The dipole moment μ_z of PbH₂ from density matrices under an energy cap

PbH₂ lies in the yz plane, with z pointing from Pb along the bisector of its two equal bonds. It has Pb–H = 1.87 Å and ∠HPbH = 90°. Ĥ is the Coulomb Hamiltonian of 6 electrons (18 more are frozen) in 7 orbitals: 5a₁² 3b₂² 6a₁² of Hartree–Fock (RHF) in def2-TZVP (whose core potential replaces a further 60 electrons, not counted in the labels), and the span of their 4 most occupied MP2 natural virtuals. Its rounded integrals define a finite-basis problem, not the continuum one. Energies are in mEh, with totals counted from E(RHF) = −192.952 Eh. The Fock levels are 5a₁ −640, 3b₂ −384, 6a₁ −327, 3b₁ 123, 4b₂ 263, 7a₁ 348 and 8a₁ 475. Percentages are uncertified weights of vectors in excitations i → a of the RHF determinant (only the largest are listed).

ψ is the lowest of 152 ¹A₁ states (in C₂v), and A is the dipole moment μ_z, Σqz over all charges q, about the centre of nuclear charge (in D). Operators are projected on these states. Enclose ⟨A⟩ in ψ by semidefinite programs over the 245 elements of the one- and two-electron density matrices, given the electron number N, the spin S and an upper bound U on the energy. Bounds are rounded outwards. Widths are taken from the printed bounds; other table entries, intermediate steps and diagnostics use unrounded values.

The one-electron matrix of A has the rounded eigenvalues −7.2, −6.11, −4.85, −1.63, 0.85, 1.6, 4.75, and the frozen electrons add 11.41. Filling the unrounded ones from either end with 3 pairs gives A₋ = −25 ≤ A ≤ A₊ = 25.9. Shell by shell, RHF gives 11.412 (frozen electrons) − 2×1.812 (5a₁) − 2×4.204 (3b₂) − 2×0.511 (6a₁) ≈ −1.64. Every state has ⟨O†O⟩ ≥ 0 for O ~ aa (D), a†a† (Q) and a†a (G), and ⟨O†O + OO†⟩ ≥ 0 for aaa (T1) and a†aa (T2). For O ~ a†a that keep its spin and spatial symmetry, the eigenstate ψ also obeys 7 Brillouin equations ⟨[Ĥ, O]⟩ = 0 (B) and, being the lowest, stability, ⟨[O†, [Ĥ, O]]⟩ ≥ 0 (St). So ⟨A⟩ lies between the extremes of A over all density matrices that pass these tests and have ⟨Ĥ⟩ ≤ U; no gap is needed. With U = −50.18, from full CI, verified dual solutions give these intervals, whose widths are in units of 0.0574, the distance from RHF's −1.6419 to the uncertified true −1.5845:
conditions | largest block | seconds | energy ≥ | ⟨A⟩ | width
D and occupations ≤ 2 | 14 | 0.16 | −976 | [−19.3, 12.8] | 560
DQ | 14 | 0.20 | −128 | [−6.4, 3.2] | 170
DQG | 21 | 0.38 | −58.3 | [−3.3, 0.1] | 59
DQG + B | 21 | 0.36 | −58.3 | [−1.89, −1.26] | 11
DQG + T1 + T2 | 124 | 8.2 | −50.29 | [−1.77, −1.40] | 6.4
DQG + T1 + T2 + B | 124 | 7.6 | −50.29 | [−1.617, −1.553] | 1.1

B removes 81% of the DQG width. It cannot raise the energy bound, since the relaxed set is closed under orbital rotations. T1 and T2 take the distance from that bound to U from 8.12 to 0.11, for which a square-root law predicts a width of 3.4×√(0.11/8.12) ≈ 0.40; it is 0.37. Keeping occupations between 0 and 2, DQG + B gives [−1.99, −1.06] without D, [−1.99, −1.09] without Q and [−3.0, 0.3] without G.

On states of this N and S, with the squares O†O sorted by O's spin, the DQG certificates read, with rounded multipliers, A + 3.3 ⪰ 0.101(U − Ĥ) + squares, whose mean in ψ includes 49% from singlet G, 27% from triplet G and 13% from singlet D; and 0.1 − A ⪰ 0.100(U − Ĥ) + squares, whose mean in ψ includes 49% from singlet G, 26% from triplet G and 16% from singlet D. DQG's extreme one-electron density matrices (uncertified) differ most in:
element | of A | at the minimum | in ψ | at the maximum
6a₁–7a₁ | 3.57 | −0.118 | −0.016 | 0.085
3b₂–4b₂ | 3.11 | −0.056 | 0.025 | 0.103
6a₁–8a₁ | 2.52 | −0.071 | −0.007 | 0.054
5a₁–8a₁ | 0.58 | −0.021 | −0.003 | 0.013
The minimum has |⟨[Ĥ, O]⟩| = 140 for the rotation of 6a₁ into 7a₁, and a violated doublet T2 condition, led by a†(4b₂) a(7a₁) a(3b₂). The maximum has |⟨[Ĥ, O]⟩| = 130 for the rotation of 6a₁ into 7a₁, and a violated doublet T2 condition, led by a†(4b₂) a(7a₁) a(3b₂).

Looser caps give these intervals, beside the extremes over genuine states under the same cap:
cap U | all ¹A₁ states (uncertified) | DQG | DQG + B | DQG + B + St
none | – | [−25.0, 25.9] | [−16.7, 19.2] | [−9.3, 10.7]
0 (RHF) | [−5.7, 2.5] | [−6.0, 2.8] | [−2.5, −0.4] | [−2.5, −0.4]
−48.3 (CISD) | [−2.4, −0.8] | [−3.5, 0.3] | [−1.92, −1.22] | [−1.92, −1.22]
−50.18 (full CI) | [−1.615, −1.554] | [−3.3, 0.1] | [−1.89, −1.26] | [−1.89, −1.26]

Under the RHF and CISD caps, DQG + B gives a narrower interval than perfect knowledge of which density matrices belong to states would. With no cap, B and St leave 39% of DQG's interval, and B alone 71%. The RHF value, −1.6419, is first excluded by DQG + T1 + T2 + B, and that proves that correlation in this space raises ⟨A⟩ by 0.024 to 0.089 D. ⟨A⟩ is negative, as DQG + B is the first to prove.